An off-centre donor in a flat parabolic dot and a perpendicular magnetic field

The confinement has ω_x = 1 and ω_y = 1, and B = 1 lies along z. In effective atomic units and without spin, H = ½(p + A)² + ½(x − 1)² + ½y² − 1/r, with A = (−½y, ½x). Enclose E, the lowest level, in the 2D continuum.

Bounds, including intermediate ones, are rounded outwards (lower ones down, upper ones up), and each ε up to which W ≥ 0 is proved is rounded down. Gaps and percentages come from the printed numbers.

Expanded, H = H₀ − 1/r with H₀ = ½p² + 0.625r² − x + ½L_z + 0.5. Its normal modes have Ω⁴ − 3Ω² + 1 = 0, or Ω = 0.6180 and 1.618. So its spectrum starts at E₀ ≈ 1.118.

By the diamagnetic inequality, 0.47(p + A)² − 1/r ≥ −2/0.94. The rest of H is at least 0.246, so E ≥ −1.882. Giving 0.325p² to the attraction puts its level n = 1/2 at −2/0.65. Then H₀ − 0.325p² has Ω⁴ − 1.375Ω² + 9/256 = 0, or Ω = 0.16144 and 1.1614; and a classical minimum of −13/30, so it's at least 0.228. Together, E ≥ −2.849. From above, the trial function e^(−λr) with n, m = 1/2, 0 has ⟨H⟩ = 0.5λ² − 2λ + 0.5 + 0.9375/λ², and λ = 2.2 gives E ≤ −1.286.

To prove E ≥ ε, show that H − ε has no negative eigenvalue. For a share t of the kinetic energy, write H − ε = [t(p² + λ²)/2 − 1/r] + W. The bracket is diagonal in the Sturmians, which are Coulomb functions with the common exponent λ and ⟨1/r⟩ = 1. Its entries are tλn − 1, with n = radial nodes + |m| + ½, so only the first few are negative. If W ≥ 0, then W ≥ WP(PWP)⁻¹PW for any projector P (Aronszajn), and with P on a few Sturmians that leaves a finite matrix. For one function φ, with w = ⟨s, Wφ⟩ on each Sturmian s, the determinant changes sign, so that one negative eigenvalue is lifted, if ⟨φ, Wφ⟩ + Σw²/(tλn − 1) < 0. Sturmians left out of a table have w = 0.

Take t = 0.58, λ = 2.5 and ε = −1.397. Then H₀ − 0.29p² has Ω⁴ − 1.55Ω² + 0.075625 = 0, or Ω = 0.224569 and 1.22457; and a classical minimum of −29/110, so it's at least 0.46093. That is at least ε + tλ²/2 = 0.4155, so W ≥ 0. For the single Sturmian φ with n, m = 1/2, 0, which L_z annihilates,
  Wφ = [0.525/r − 1.228 + 0.625r² − x]φ.
The table has each operator's element between s and φ at λ = 1. By scaling, w is their sum with the weights −1.228/2.5 = −0.4912, 0.625/2.5³ = 0.04 and −1/2.5² = −0.16, plus 0.525 for s = φ.
s (n, m) | overlap | r² | x | w | tλn − 1 | w²/(tλn − 1)
1/2, 0 | 1/2 | 3/4 | 0 | 0.3094 | −0.275 | −0.3481
3/2, 0 | −1/2 | −9/4 | 0 | 0.1556 | 1.175 | 0.02061
3/2, 1 | 0 | 0 | 3√2/8 | −0.08485 | 1.175 | 0.006127
3/2, −1 | 0 | 0 | 3√2/8 | −0.08485 | 1.175 | 0.006127
5/2, 0 | 0 | 9/4 | 0 | 0.09000 | 2.625 | 0.0031
5/2, 1 | 0 | 0 | −√6/8 | 0.04899 | 2.625 | 9.1e-4
5/2, −1 | 0 | 0 | −√6/8 | 0.04899 | 2.625 | 9.1e-4
7/2, 0 | 0 | −3/4 | 0 | −0.03000 | 4.075 | 2.2e-4
The last column and ⟨φ, Wφ⟩ = 0.3094 add up to −7.0e-4 < 0. That lifts the bracket's only negative entry, so E ≥ −1.397.

A mixture φ = Σ c·s does better, at t = 0.45, λ = 3 and ε = −1.38. Then H₀ − 0.225p² has Ω⁴ − 1.875Ω² + 49/256 = 0, or Ω = 0.329156 and 1.32916; and a classical minimum of −9/70, so it's at least 0.70058. That covers ε + tλ²/2 = 0.645. With ⟨X⟩ for ⟨s, Xφ⟩ at λ = 3,
  w = ⟨s, Wφ⟩ = 1.65·n·c − 2.62⟨1⟩ + 0.625⟨r²⟩ − ⟨x⟩, as L_z annihilates φ.
s (n, m) | c | ⟨1⟩ | ⟨r²⟩ | ⟨x⟩ | w | tλn − 1 | w²/(tλn − 1)
1/2, 0 | 8 | 1.500 | 0.3056 | 0 | 2.861 | −0.325 | −25.19
3/2, 0 | −1 | −1.833 | −1.028 | 0 | 1.685 | 1.025 | 2.770
3/2, 1 | 0 | 0 | 0 | 0.6482 | −0.6482 | 1.025 | 0.4099
3/2, −1 | 0 | 0 | 0 | 0.6482 | −0.6482 | 1.025 | 0.4099
5/2, 0 | 0 | 0.333333 | 1.25000 | 0 | −0.09208 | 2.375 | 0.0036
5/2, 1 | 0 | 0 | 0 | −0.5103 | 0.5103 | 2.375 | 0.11
5/2, −1 | 0 | 0 | 0 | −0.5103 | 0.5103 | 2.375 | 0.11
7/2, 0 | 0 | 0 | −0.6389 | 0 | −0.3993 | 3.725 | 0.043
7/2, 1 | 0 | 0 | 0 | 0.09623 | −0.09623 | 3.725 | 0.0025
7/2, −1 | 0 | 0 | 0 | 0.09623 | −0.09623 | 3.725 | 0.0025
9/2, 0 | 0 | 0 | 0.1111 | 0 | 0.06944 | 5.075 | 9.5e-4
Here Σ cw = 21.20 and the last column sums to −21.33. Their total is negative, so E ≥ −1.38.

Now P takes all Sturmians with n ≤ N. The upper bound is Rayleigh–Ritz's in the same shells, with its own λ, and both are checked in interval arithmetic.
N | functions | λ | t | lower | upper | gap/binding | seconds, given λ
1/2 | 1 | 2.4 | 0.61 | −1.387 | −1.286 | 0.041 | 0.01
3/2 | 4 | 1.9 | 0.7 | −1.3573 | −1.3404 | 0.0069 | 0.01
5/2 | 9 | 2.5 | 0.57 | −1.3492 | −1.3458 | 0.0014 | 0.01
9/2 | 25 | 3 | 0.45 | −1.347465 | −1.347386 | 3.2e-5 | 0.02
13/2 | 49 | 4 | 0.2802 | −1.3474238 | −1.3474209 | 1.2e-6 | 0.04
19/2 | 100 | 4 | 0.28 | −1.347422081 | −1.347422056 | 1.0e-8 | 0.03
With E₀ ≈ 1.1180339887, the binding energy obeys 2.465456044 ≤ E₀ − E ≤ 2.465456070, and relative gaps use its lower end. The earlier lower bounds fall short of the best upper one by 22% (diamagnetic inequality), 61% (shared kinetic energy), 2.0% (one-function projection) and 1.3% (mixture).

Perturbation theory from −2 adds 47/64 at first order, and −0.06065 (|m| = 0) and −21/256 (|m| = 1) at second order. Its total, −1.4083, is below the best lower bound by 2.5% of the binding energy.

Keeping only the lowest angular momenta, at N = 9/2 and the same λ, with t searched afresh:
max abs(m) | its weight in ψ at N = 19/2 (uncertified) | lower | upper
0 | 0.9828 | −1.366 | −1.299
1 | 0.0168 | −1.34789 | −1.3462
2 | 3.4e-4 | −1.347473 | −1.347346
3 | 1.0e-5 | −1.347466 | −1.347385

At N = 9/2 and λ = 3, a small t leaves more Sturmians with tλn < 1, and a large t makes W ≥ 0 fail sooner:
t | 1/(tλ) | W ≥ 0 is proved up to ε = | lower
0.05 | 6.67 | 0.858 | none found
0.1 | 3.33 | 0.596 | −1.34825
0.2 | 1.67 | 0.066 | −1.34764
0.45 | 0.741 | −1.325 | −1.347465
0.62 | 0.538 | −2.446 | −2.45

The best Ritz function's moments (uncertified), with the first trial's in brackets, are ⟨1/r⟩ ≈ 4.18 (4.40), ⟨x²⟩ ≈ 0.170 (0.155), ⟨y²⟩ ≈ 0.148 (0.155), ⟨x⟩ ≈ 0.0998 (0) and ⟨L_z⟩ ≈ −0.00610 (0).

Varying the offset, which leaves E₀ the same:
offset | binding at least | at most
0.1 | 2.9134 | 2.9135
0.6 | 2.7545 | 2.7546
1 | 2.4654 | 2.4655
1.3 | 2.1561 | 2.1564

The lowest level of H + gx is concave in g, and its slope is the mean ⟨x⟩. So the chords between lower bounds at ±g and E ≤ −1.347422056 enclose that mean.
g | lower at g | lower at −g | mean ≥ | ≤
0.3 | −1.322645634 | −1.383234671 | 0.082 | 0.120
0.03 | −1.344483670 | −1.350469660 | 0.0979 | 0.1016
0.003 | −1.347123363 | −1.347721892 | 0.09956 | 0.09995